Weighted clusters for the spin-1/2 Heisenberg model on the doubled diamond lattice, J = (1, 0.5)

Spins 1/2 sit on the infinite doubled diamond lattice (two copies, or layers, joined site by site). Its 3D cell has four sites (A1 to A4), and A4(1,0,0) is A4 shifted by (1,0,0) cells. Each cell's ten bonds form two symmetry classes:
class 1, J₁ = 1: A1–A4, A1–A4(1,0,0), A1–A4(0,1,0), A1–A4(0,0,−1), A2–A3, A2–A3(1,0,0), A2–A3(0,1,0), A2–A3(0,0,−1) (in a layer, making separate nets)
class 2, J₂ = 0.5: A1–A2, A3–A4 (rungs, making dimers)
H = Σ J Sᵢ·Sⱼ counts each bond once, with ħ = 1. Bound the ground-state energy per site, e.

Bounds are rounded outwards (lower ones down, upper ones up). Unless stated otherwise, gaps and percentages come from the printed numbers.

Let c₁, c₂ be the means of ⟨S·S⟩ over each class. Then e = 2c₁ + 0.25 c₂. Adding angular momenta shows 4c₁ ≥ −3/2 on a four-arm star (A1, A4, A4(1,0,0), A4(0,1,0), A4(0,0,−1)) and 4c₁ + c₂ ≥ −7/4 on a five-arm star (A1, A2, A4, A4(1,0,0), A4(0,1,0), A4(0,0,−1)). Multiplying by 0.25 and 0.25 and summing gives e ≥ −0.8125.

Any state bounds e from above. These repeat a unit along the given cell vectors, perhaps with commuting or disjoint gates on top, so that interval arithmetic can evaluate them on the infinite lattice.
optimized unit | repeated by | e ≤
four unentangled spins | (1,0,0) (0,1,0) (0,0,1) | −0.5625 + 10⁻⁶
four spins with 10 commuting gates exp(−iθSᶻSᶻ), one a bond, in local axes | (1,0,0) (0,1,0) (0,0,1) | −0.6931
one 12-site cluster | (1,0,0) (1,−1,1) (0,1,2) | −0.6402
one 16-site cluster joined by four 4-site gates | (1,1,1) (1,−1,1) (1,−1,−1) | −0.6873

For Anderson's cluster bound, spread one cell's total couplings, 8 for c₁ and 1 for c₂, over the matching terms in a cluster, to make an operator W. Averaged over its symmetry copies, ⟨W⟩ = 4e in the ground state, so e ≥ λ/4 for its lowest eigenvalue λ. The weights can be tuned, and other terms added with weights that cancel over equivalent places, since neither changes that average. These are six of 37 clusters tried with tuned weights, each the best trade-off of bound and simplicity in its size range, except IV, picked as a weaker contrast:
I, A1 with four of its five neighbours: A1, A2, A4(1,0,0), A4(0,1,0), A4(0,0,−1)
II, A1 with its five neighbours: A1, A2, A4, A4(1,0,0), A4(0,1,0), A4(0,0,−1)
III, a class-2 bond with its eight neighbours: A1, A2, A3, A4, A3(1,0,0), A3(0,1,0), A3(0,0,−1), A4(1,0,0), A4(0,1,0), A4(0,0,−1)
IV, a class-1 hexagon with six of its 18 neighbours: A1, A4, A1(−1,0,0), A4(−1,1,0), A1(−1,1,0), A4(0,1,0), A2, A3, A2(−1,0,0), A3(0,1,0), A2(−1,1,0), A3(−1,1,0)
V, A1 with its five neighbours and seven further sites: A1, A4, A2, A3, A4(1,0,0), A4(0,1,0), A4(0,0,−1), A3(1,0,0), A3(0,1,0), A3(0,0,−1), A1(−1,0,0), A1(0,−1,0), A1(0,0,1)
VI, a square with its twelve neighbours: A1, A2, A3, A4, A1(−1,0,0), A1(0,−1,0), A1(0,0,1), A2(−1,0,0), A2(0,−1,0), A2(0,0,1), A3(1,0,0), A3(0,1,0), A3(0,0,−1), A4(1,0,0), A4(0,1,0), A4(0,0,−1)

The table has certified lower bounds on e, with the number of free weights in brackets. The gap is from a row's best bound to the best trial state's energy, relative to that energy's magnitude, 0.6931.
cluster | sites | bonds by class | equal weights | tuned weights | added pair terms | added four-site terms | gap | seconds
I | 5 | 3+1 | −0.8761 | none free | none free | none free | 26% | <0.1
II | 6 | 4+1 | −0.7999 | none free | none free | none free | 15% | <0.1
III | 10 | 8+5 | −0.8354 | −0.7951 (1) | none free | none free | 15% | 0.7
IV | 12 | 12+6 | −0.9497 | none free | none free | none free | 37% | 0.1
V | 13 | 11+5 | −0.8198 | −0.7847 (6) | −0.7750 (18) | not run | 12% | 3
VI | 16 | 14+8 | −0.8286 | −0.7799 (2) | −0.7750 (5) | not run | 12% | 16
On V, tuned weights close 28% of the gap from −0.8198 and added pair terms 7.7%. The 10 sites of III beat the 12 of IV by 0.1546.

Number the sites of V from 1 to 13. Each row's terms share its weight evenly.
for | terms | equal weight | mean in a ground state of that W | tuned weight
c₁ | 1–2 | 8/11 | −0.216 | 1.4
c₁ | 1–5, 1–6, 1–7 | 24/11 | −0.395 | 2.7
c₁ | 2–11, 2–12, 2–13 | 24/11 | −0.400 | 1.5
c₁ | 3–4 | 8/11 | −0.378 | 0.6
c₁ | 3–8, 3–9, 3–10 | 24/11 | −0.366 | 1.8
c₂ | 1–3 | 0.2 | −0.170 | 0.9
c₂ | 2–4 | 0.2 | −0.191 | 0.2
c₂ | 5–8, 6–9, 7–10 | 0.6 | −0.401 | −0.1
Equal weights let c₁ be −0.400 on 2–11 but −0.216 on the equivalent 1–2. Tuning gives these two terms the weights 0.50 and 1.4, and both means become −0.363 in a mixture of the tuned W's lowest states. For total Sᶻ = 1/2, 3/2, 5/2, 7/2, 9/2, W's lowest levels are −3.1389, −3.1389, −3.0440, −2.8698, −2.2800, and no other sector goes below the least of them. With these rounded weights, interval Cholesky factorization proves W ≥ −3.1390, so e ≥ −0.7848. The table's −0.7847 comes from a separate certificate, with the weights tuned to seven decimals.

That optimum still tells apart operators that the lattice makes equivalent. Added terms equalize the sets (a) and (b) in turn, each the best of up to four tried, using eight of the twelve further free weights.
set | added terms | mean just before its turn | weight
(a) | S·S on 2–8, 2–9, 2–10 | −0.181 | 0.4
(a) | S·S on 3–11, 3–12, 3–13 | −0.181 | 0.34
(a) | S·S on 4–5, 4–6, 4–7 | −0.282 | −0.41
(a) | S·S on 5–9, 5–10, 6–8, 6–10, 7–8, 7–9 | −0.260 | −0.33
(b) | S·S on 1–11, 1–12, 1–13 | 0.241 | −1.25
(b) | S·S on 2–5, 2–6, 2–7 | 0.240 | −2.05
(b) | S·S on 4–8, 4–9, 4–10 | 0.249 | 0.55
(b) | S·S on 5–6, 5–7, 6–7 | 0.249 | 0.57
(b) | S·S on 8–9, 8–10, 9–10 | 0.249 | 0.5
(b) | S·S on 11–12, 11–13, 12–13 | 0.250 | 1.68
The eight earlier weights are now 1.3, 0.96, 2.94, 0.7, 2.1, 0.59, 0.53, −0.12. With this rounding, W ≥ −3.1011, so e ≥ −0.7753, a gain of 0.0095. With unrounded weights, the two steps bring 83% and 17% of the gain. The table's −0.7750 comes from a separate certificate, with all 18 free weights tuned to seven decimals.

The best lower bound is the table's entry for V with added pair terms, whose certificate isn't printed. So −0.7750 ≤ e ≤ −0.6931, which is 0.1306 to 0.2125 below the unentangled state's −0.5625. Quantum Monte Carlo on 864 sites at temperature 1/40 gives an uncertified −0.7065 ± 0.0001, 84% of the way from the lower bound to the upper.
uncertified mean | optimum of cluster V | best trial state | difference × coefficient in e
c₁ | −0.3636 | −0.3161 | 0.0950
c₂ | −0.1906 | −0.2440 | −0.0134
The last column adds up to 0.0816, which differs from cluster V's gap of 0.0819 owing to rounding.

Retuning cluster V, without added terms, at other values of J₂ gives these bounds, beside its uncertified means:
J₂ | e ≥ | c₁ | c₂
−0.1 | −0.7513 | −0.37 | 0.05
0.1 | −0.7515 | −0.37 | −0.06
0.3 | −0.7637 | −0.37 | −0.18
0.7 | −0.8102 | −0.36 | −0.27
0.9 | −0.8393 | −0.35 | −0.31
1.3 | −0.9072 | −0.33 | −0.37
Used as a trial state at another J₂, the original ground state has energy e + (0.5 c₂)(J₂ − 0.5), which can't be below that row's bound. Since e ≤ −0.6931, J₂ = 1.3 gives c₂ ≥ (−0.9072 + 0.6931)/0.4 ≥ −0.536 and J₂ = −0.1 gives c₂ ≤ (−0.7513 + 0.6931)/(−0.3) ≤ 0.194.